Sharing out the kinetic energy in H₈⁷⁺ as a piece of the square lattice

Nuclei 1–8, each of charge 1, are fixed in the xy plane at (0,0), (0,1), (1,1), (1,2), (2,1), (2,2), (3,0) and (3,1), in units of 0.6. An electron in ℝ³, at distances r₁, …, r₈ from them, has H = −½Δ − 1/r₁ − … − 1/r₈ in atomic units. How well do fragments of fewer than 8 nuclei bound its ground energy E from below?

Bounds are rounded outwards (lower ones down, upper ones up). Gaps, and the percentages of them closed, come from the printed bounds.

The point group C₂v makes the sites within {1,7}, {2,8}, {3,5} and {4,6} equivalent. The distances are
site | to 1 | to 2 | to 3 | to 4 | to 5 | to 6 | to 7 | to 8
1 | 0 | 0.6 | 0.849 | 1.34 | 1.34 | 1.70 | 1.8 | 1.90
2 | 0.6 | 0 | 0.6 | 0.849 | 1.2 | 1.34 | 1.90 | 1.8
3 | 0.849 | 0.6 | 0 | 0.6 | 0.6 | 0.849 | 1.34 | 1.2
4 | 1.34 | 0.849 | 0.6 | 0 | 0.849 | 0.6 | 1.70 | 1.34

If H is an average of Hamiltonians with charges on fewer sites, E is at least the average of their ground energies, since H's ground state is a trial state for each of these fragments. If each fragment's weight is shared among its images under C₂v, it's enough to match the total charges 2 on {1,7}, 2 on {2,8}, 2 on {3,5} and 2 on {4,6}. Single atoms do best with charge 8 each and the weights 1/4, 1/4, 1/4 and 1/4, which gives E ≥ −32. For more sites, a search with linear programs picks weights, and charges in steps of 0.5. Beyond pairs it skips some sets of sites, favouring the most spread out. Pairs are certified in spheroidal coordinates, larger fragments by Birman–Schwinger.

With nearest-neighbour pairs:
−½Δ − 4/r₁ − 4/r₂ (sites 0.6 apart) ≥ −16.22, weight 1/2
−½Δ − 4/r₃ − 4/r₅ (sites 0.6 apart) ≥ −16.22, weight 1/4
−½Δ − 4/r₄ − 4/r₆ (sites 0.6 apart) ≥ −16.22, weight 1/4
The charges add up: (1/2)(4) = 2 on {1,7}; (1/2)(4) = 2 on {2,8}; (1/4)(8) = 2 on {3,5}; (1/4)(8) = 2 on {4,6}. So E ≥ −(1/2)(16.22) − (1/4)(16.22) − (1/4)(16.22) ≥ −16.22.

With all pairs:
−½Δ − 4/r₁ − 4/r₆ (sites 1.70 apart) ≥ −10.47, weight 1/2
−½Δ − 4/r₂ − 4/r₅ (sites 1.2 apart) ≥ −11.79, weight 1/2
The charges add up: (1/2)(4) = 2 on {1,7}; (1/2)(4) = 2 on {2,8}; (1/2)(4) = 2 on {3,5}; (1/2)(4) = 2 on {4,6}. So E ≥ −(1/2)(10.47) − (1/2)(11.79) ≥ −11.13.

With triples:
−½Δ − 3/r₁ − 2.5/r₄ − 2.5/r₅ (sites 1.34, 1.34, 0.849 apart) ≥ −9.26, weight 104/177
−½Δ − 3.5/r₁ − 3/r₄ − 3/r₅ ≥ −11.76, weight 2/59
−½Δ − 3/r₁ − 3/r₄ − 3/r₈ (sites 1.34, 1.90, 1.34 apart) ≥ −9.36, weight 7/177
−½Δ − 2/r₂ − 2/r₃ − 3/r₈ (sites 0.6, 1.8, 1.2 apart) ≥ −7.84, weight 38/177
−½Δ − 3/r₂ − 2.5/r₄ − 3.5/r₈ (sites 0.849, 1.8, 1.34 apart) ≥ −10.25, weight 22/177
The charges add up: (104/177)(3) + (2/59)(3.5) + (7/177)(3) = 2 on {1,7}; (7/177)(3) + (38/177)(5) + (22/177)(6.5) = 2 on {2,8}; (104/177)(2.5) + (2/59)(3) + (38/177)(2) = 2 on {3,5}; (104/177)(2.5) + (2/59)(3) + (7/177)(3) + (22/177)(2.5) = 2 on {4,6}. So E ≥ −(104/177)(9.26) − (2/59)(11.76) − (7/177)(9.36) − (38/177)(7.84) − (22/177)(10.25) ≥ −9.17.

With quadruples:
−½Δ − 2/r₁ − 2/r₃ − 2/r₆ − 2/r₈ (sites 0.849, 1.70, 1.90, 0.849, 1.2, 0.849 apart) ≥ −8.67, weight 1
Its images average to H, so E ≥ −8.67.

All 8 nuclei together, with 11 Sturmian shells each, give −8.3804 ≤ E ≤ −8.3751 in 2.6 s. Gaps are measured from −8.3751.
fragments | site sets tried | lower | gap/(−E) | previous gap closed | added time
atoms | 4 | −32 | 282% | – | –
nearest-neighbour pairs | 5 | −16.22 | 94% | 67% | 0.2 s
all pairs | 16 | −11.13 | 33% | 65% | 0.8 s
triples | 16 | −9.17 | 9.5% | 71% | 43 s
quadruples | 14 | −8.67 | 3.5% | 63% | 31 s

By weight, the chosen pairs are 1.45 apart, against 1.11 over all 28 pairs. Searching again without one pair and its equivalents takes −11.13 to −11.29 for {1,6} and −11.29 for {2,5}. The pair bound lets each fragment choose its own state, with these uncertified moments:
state | ⟨−½Δ⟩ | ⟨1/r⟩ at 1,7 | ⟨1/r⟩ at 2,8 | ⟨1/r⟩ at 3,5 | ⟨1/r⟩ at 4,6
{1,6}, charges 4, 4 | 7.55 | 2.25 | – | – | 2.25
{2,5}, charges 4, 4 | 7.03 | – | 2.35 | 2.35 | –
all 8 | 2.5 | 0.898 | 1.15 | 1.84 | 1.53
On average they pay 7.29 of kinetic energy for 18.4 of attraction, where the real state pays 2.5 for 10.9.

The nuclei repel by at least 29.88, so the −16.22 from nearest-neighbour pairs, unlike the atoms' bound, puts this geometry above −0.5, the energy of hydrogen and 7 distant bare nuclei.